Bose–Hubbard model on the square lattice with diagonals at fixed chemical potential: moment bootstrap

Each site of the infinite square lattice with diagonals (both diagonals of every square are bonds) holds any number of bosons, n = b†b. A site has 4 side bonds and 4 diagonal bonds.
H = −Σ_side (b_i†b_j + h.c.) − 2 Σ_diagonal (b_i†b_j + h.c.) + 15 Σ n_i(n_i − 1) − 27 Σ n_i.
Bound e, the lowest energy per site over all particle numbers.

Bounds and proved ranges are rounded outwards (lower ends down, upper ends up). Gaps come from the rounded bounds.

For a first lower bound, dropping (b_i − b_j)†(b_i − b_j) ≥ 0 from every bond leaves 15n(n − 1) − 39n on each site. For n = 0, 1, 2, … this convex function starts 0, −39, −48, −27, 24, so e ≥ −48.

Trial states give the upper bounds −36.28 from a mean-field product with ⟨n⟩ = 1.64 and |⟨b⟩| = 1.12; −36.36 from a product of clusters of 4 and 2 sites.

The bootstrap works with the moments of a large periodic lattice's ground state, which stays a ground state when averaged over the space group, complex conjugation and the global phase. Let 1 be a neighbour of site 0 across a side bond and 2 be a neighbour across a diagonal bond, and average over the choices. Then
e = −27⟨n⟩ + 15⟨b†²b²⟩ − 4⟨b₀†b₁⟩ − 8⟨b₀†b₂⟩.
Minimizing this under constraints that the ground state obeys gives a lower bound. For any operators O, the matrix ⟨O†O′⟩ is positive (positivity), and ⟨[H, O]⟩ = 0 (stationarity). As no O can lower the energy, the matrix G(O, O′) = ½⟨O†[H, O′] + O′†[H, O]⟩ is positive too (stability). For example,
G(b, b) = 27⟨n⟩ − 30⟨b†²b²⟩ + 4⟨b₀†b₁⟩ + 8⟨b₀†b₂⟩
G(b†, b†) = −27 + 33⟨n⟩ + 30⟨b†²b²⟩ − 4⟨b₀†b₁⟩ − 8⟨b₀†b₂⟩
G(n, n) = 4⟨b₀†b₁⟩ + 8⟨b₀†b₂⟩
G(b², b²) = 24⟨b†²b²⟩ − 60⟨b†³b³⟩ + 8⟨b₀†²b₀b₁⟩ + 16⟨b₀†²b₀b₂⟩
G(b†b², b†b²) = −3⟨b†²b²⟩ − 63⟨b†³b³⟩ − 30⟨b†⁴b⁴⟩ + 8⟨b₀†²b₀b₁⟩ + 16⟨b₀†²b₀b₂⟩ + 4⟨b₀†³b₀²b₁⟩ + 8⟨b₀†³b₀²b₂⟩
G(b†², b†²) = −48 + 264⟨n⟩ + 336⟨b†²b²⟩ + 60⟨b†³b³⟩ − 16⟨b₀†b₁⟩ − 32⟨b₀†b₂⟩ − 8⟨b₀†²b₀b₁⟩ − 16⟨b₀†²b₀b₂⟩
G(b, b†b²) = −3⟨b†²b²⟩ − 30⟨b†³b³⟩ + 4⟨b₀†²b₀b₁⟩ + 8⟨b₀†²b₀b₂⟩

The first rung is positivity for the operators 1, b₀², b₀³, and b, b† and n on site 0 and its 8 neighbours. Later rungs add stationarity and stability, which grow with the moments in use, and these groups of operators with their adjoints (not counting any that the first rung has):
hops (16 operators): b_i†b_j, n_j on bonds at site 0
far (32 operators): b within two steps
cubics (82 operators): b_i, n_i b_i, n_i b_j, b_i†b_j² on the hops' bonds
pairs (33 operators): b_i², b_i b_j there
quartics (49 operators): b_i†²b_i², b_i†²b_i b_j, n_i n_j there
integers: ⟨O†(n₀ − m)(n₀ − m − 1)O′⟩ is positive, for m = 0…3 and O of degree 2 or less
Each dual certificate is checked in interval arithmetic. Its residual is controlled by a priori bounds ⟨b†ᵏbᵏ⟩ ≤ 2.3, 3.0, 2.8, 2.0, … for k = 1, 2, …, which follow from G(bᵏ, bᵏ) ≥ 0.

Each row keeps the earlier constraints. Where there was a choice, the first column shows the gap that each candidate would leave, and the best was taken. Gaps to −36.36 are relative to the size of the best trial state's hopping energy, which is 15.2.
gap if added | added | moments | largest matrix | e ≥ | gap | seconds (other candidates excluded)
– | first rung | 13 | 10 | −48.61 | 81% | 0.04
– | stationarity and stability | 22 | 10 | −48.61 | 81% | 0.02
hops 15%, far 81%, cubics 21%, pairs 81%, quartics 45%, integers 77% | hops | 165 | 26 | −38.68 | 15% | 0.2
far 15%, cubics 11%, pairs 11%, quartics 7.7%, integers 15% | quartics | 446 | 75 | −37.53 | 7.7% | 0.9
far 7.7%, cubics 6.8%, pairs 7.7%, integers 7.2% | cubics | 1184 | 75 | −37.40 | 6.8% | 8
far 5.7%, pairs 6.8%, integers 6.5% | far | 1524 | 75 | −37.22 | 5.7% | 16
pairs 5.6%, integers 5.4% | integers | 1524 | 75 | −37.18 | 5.4% | 14
– | pairs | 1524 | 75 | −37.17 | 5.3% | 12
The last rung has 128 stationarity equations. Its gap is 12% without stability, 11%* without quartics, 8.0% without hops, 7.2% without cubics, 6.5% without far, 5.6% without integers, 5.4% without stationarity and 5.4% without pairs. An asterisk means that the solver stalled short of the optimum, and the entry is the best that was certified with those constraints or some of them.

Some optimal moments of the first and last rungs follow. They are uncertified, and quantities at an optimum use their unrounded values. Extremizing a moment on the last rung, with the energy held below the best trial state's, proves a range for it. A dash marks a first-rung moment that isn't in e, or a range that wasn't calculated.
moment | first rung | last rung | proved range
⟨n⟩ | 1.80 | 1.66 | 1.54 to 1.76
⟨b†²b²⟩ | 1.44 | 1.54 | 1.27 to 1.78
⟨b₀†b₁⟩ | 1.80 | 1.27 | 0.96 to 1.37
⟨b₀†b₂⟩ | 1.800 | 1.294 | –
⟨n₀n₁⟩ | – | 2.715 | –
⟨b†³b³⟩ | – | 0.577 | –
At the last optimum, G(b, b†b²)² ≤ G(b, b) G(b†b², b†b²) reads 2.09² ≤ 14.1 × 5.32. The density is strictly between 1 and 2, which excludes a Mott insulator of integer filling. In all, −37.17 ≤ e ≤ −36.36. Fitted to the last rung's moments, the operator A ≈ b₀ + 1.44n₀b₀ − 0.23 Σ_side b_j − 0.42 Σ_diagonal b_j + 0.063n₀ Σ_side b_j + 0.074n₀ Σ_diagonal b_j − 0.064 Σ_side n_j b_j − 0.15 Σ_diagonal n_j b_j has ⟨A†A⟩ = 0.0021 before rounding, against 1.7 for its first term alone, so its square is a nearly tight constraint.

With stationarity, stability, hops, quartics and cubics added, at other chemical potentials:
coefficient of Σ n | e ≥ | trial state's e | ⟨n⟩
−12 | −16.47 | −15.67 | 0.97 to 1.27
−39/2 | −25.94 | −25.03 | 1.23 to 1.53
−69/2 | −50.78 | −49.68 | 1.76 to 2.04
−42 | −66.09 | −64.95 | 2.02 to 2.30